Landau levels with both Rashba and Dresselhaus coupling

An electron in the continuum plane has H = ½π² + 0.2(σ_xπ_y − σ_yπ_x) + 0.8(σ_xπ_x − σ_yπ_y), with π = p + ½(−y, x) for a field B = 1, Pauli matrices σ and ħ = m = e = 1. With n the Landau index, the parity (−1)ⁿσ_z is conserved. Enclose E, the lowest Landau level of parity +1.

Bounds, including intermediate ones, are rounded outwards (lower ones down, upper ones up). Relative gaps and percentages come from the printed numbers.

The state (n, σ_z) has energy (n + ½). The Rashba term joins (n, ↑) to (n + 1, ↓), with the squared element 2·1·0.2²(n + 1) = 0.08(n + 1). The Dresselhaus term joins (n, ↓) to (n + 1, ↑), with 1.28(n + 1). The sector is a chain with energies aᵢ and bonds bᵢ from i to i + 1:
i | n, spin | aᵢ | bᵢ²
0 | 0, ↑ | 0.5 | 0.08
1 | 1, ↓ | 1.5 | 2.56
2 | 2, ↑ | 2.5 | 0.24
3 | 3, ↓ | 3.5 | 5.12
4 | 4, ↑ | 4.5 | 0.4
5 | 5, ↓ | 5.5 | 7.68
6 | 6, ↑ | 6.5 | 0.56
7 | 7, ↓ | 7.5 | 10.24
8 | 8, ↑ | 8.5 | 0.72
9 | 9, ↓ | 9.5 | 12.8

Completing the square on the lowering operator leaves 0.5 − 0.08 = 0.42 for ↑ and 0.5 − 1.28 = −0.78 for ↓, so H ≥ −0.78.

Cutting the chain gives upper bounds. For lower bounds, Cauchy–Schwarz trades each bond b of the tail for shifts −w and −b²/w of its two sites. If the tail then stays above ε, there are at most as many levels below ε as negative pivots dᵢ = aᵢ − ε − bᵢ²/dᵢ₊₁.

Keep 4 sites, with w alternating between 1.3 and 0.101 from b₃ on. Site 4 becomes 4.5 − 0.101 − 5.12/1.3 ≥ 0.460, and site 5 becomes 5.5 − 1.3 − 0.4/0.101 ≥ 0.239. Every two sites these rise by 0.031 and 0.42. At ε = 0.138:
  d₃ = 3.362 − 1.3 ≈ 2.062
  d₂ = 2.362 − 0.24/2.062 ≈ 2.246
  d₁ = 1.362 − 2.56/2.246 ≈ 0.222
  d₀ = 0.362 − 0.08/0.222 ≈ 0.0016
With no negative pivots, E ≥ 0.138. The plain cut at ε = 0.149 has
  d₃ = 3.351
  d₂ = 2.351 − 0.24/3.351 ≈ 2.2793796
  d₁ = 1.351 − 2.56/2.2793796 ≈ 0.2278874
  d₀ = 0.351 − 0.08/0.2278874 ≈ −0.000051
With one negative pivot, E ≤ 0.149.

Keep 8 sites, with w alternating between 1.3 and 0.09 from b₇ on. Site 8 becomes 8.5 − 0.09 − 10.24/1.3 ≥ 0.53307692, and site 9 becomes 9.5 − 1.3 − 0.72/0.09 ≥ 0.20000000. Every two sites these rise by 0.031 and 0.22. At ε = 0.13972773:
  d₇ = 7.36027227 − 1.3 ≈ 6.06027
  d₆ = 6.36027227 − 0.56/6.06027 ≈ 6.267867
  d₅ = 5.36027227 − 7.68/6.267867 ≈ 4.134975
  d₄ = 4.36027227 − 0.4/4.134975 ≈ 4.2635365
  d₃ = 3.36027227 − 5.12/4.2635365 ≈ 2.159391264
  d₂ = 2.36027227 − 0.24/2.159391264 ≈ 2.2491298365
  d₁ = 1.36027227 − 2.56/2.2491298365 ≈ 0.2220542986
  d₀ = 0.36027227 − 0.08/0.2220542986 ≈ 0.000000028
With no negative pivots, E ≥ 0.13972773. The plain cut at ε = 0.13972800 has
  d₇ = 7.360272
  d₆ = 6.360272 − 0.56/7.3603 ≈ 6.284188
  d₅ = 5.360272 − 7.68/6.284188 ≈ 4.138157
  d₄ = 4.360272 − 0.4/4.138157 ≈ 4.26361061
  d₃ = 3.360272 − 5.12/4.26361061 ≈ 2.15941187
  d₂ = 2.360272 − 0.24/2.15941187 ≈ 2.249130627
  d₁ = 1.360272 − 2.56/2.249130627 ≈ 0.2220544286
  d₀ = 0.360272 − 0.08/0.2220544286 ≈ −0.000000031
With one negative pivot, E ≤ 0.13972800.

In exact arithmetic, with gaps relative to the cyclotron energy 1:
sites | first w | lower | upper | relative gap | seconds
1 | 0.47 | 0.02 | 0.51 | 0.49 | 0.02
2 | 1.3 | 0.02 | 0.43 | 0.41 | 0.03
3 | 0.12 | 0.137 | 0.165 | 0.028 | 0.03
4 | 1.3 | 0.138 | 0.149 | 0.011 | 0.03
5 | 0.099 | 0.13972 | 0.14005 | 3.3e-4 | 0.04
6 | 1.3 | 0.139721 | 0.139803 | 8.2e-5 | 0.04
8 | 1.3 | 0.13972773 | 0.13972800 | 2.7e-7 | 0.04
10 | 1.3 | 0.13972775253 | 0.13972775297 | 4.4e-10 | 0.04

The eigenstate's weights on sites 0 to 7 are about 0.2859, 0.4638, 0.2347, 0.0121, 0.0034, 8.0e-5, 1.6e-5 and 2.3e-7 (uncertified). They give ⟨σ_z⟩ ≈ 0.048. Second-order perturbation theory from site 0 gives 0.5 − 0.08/1 ≈ 0.420, which is above the best upper bound by 28% of 1.

The first three levels of each parity:
parity | level | lower | upper
+1 | 1 | 0.13972 | 0.13973
+1 | 2 | 0.62837 | 0.62838
+1 | 3 | 1.61011 | 1.61012
−1 | 1 | −0.26537 | −0.26536
−1 | 2 | 0.89571 | 0.89572
−1 | 3 | 2.22697 | 2.22698
The ground level has parity −1, and the first gap lies between 0.40508 and 0.40510.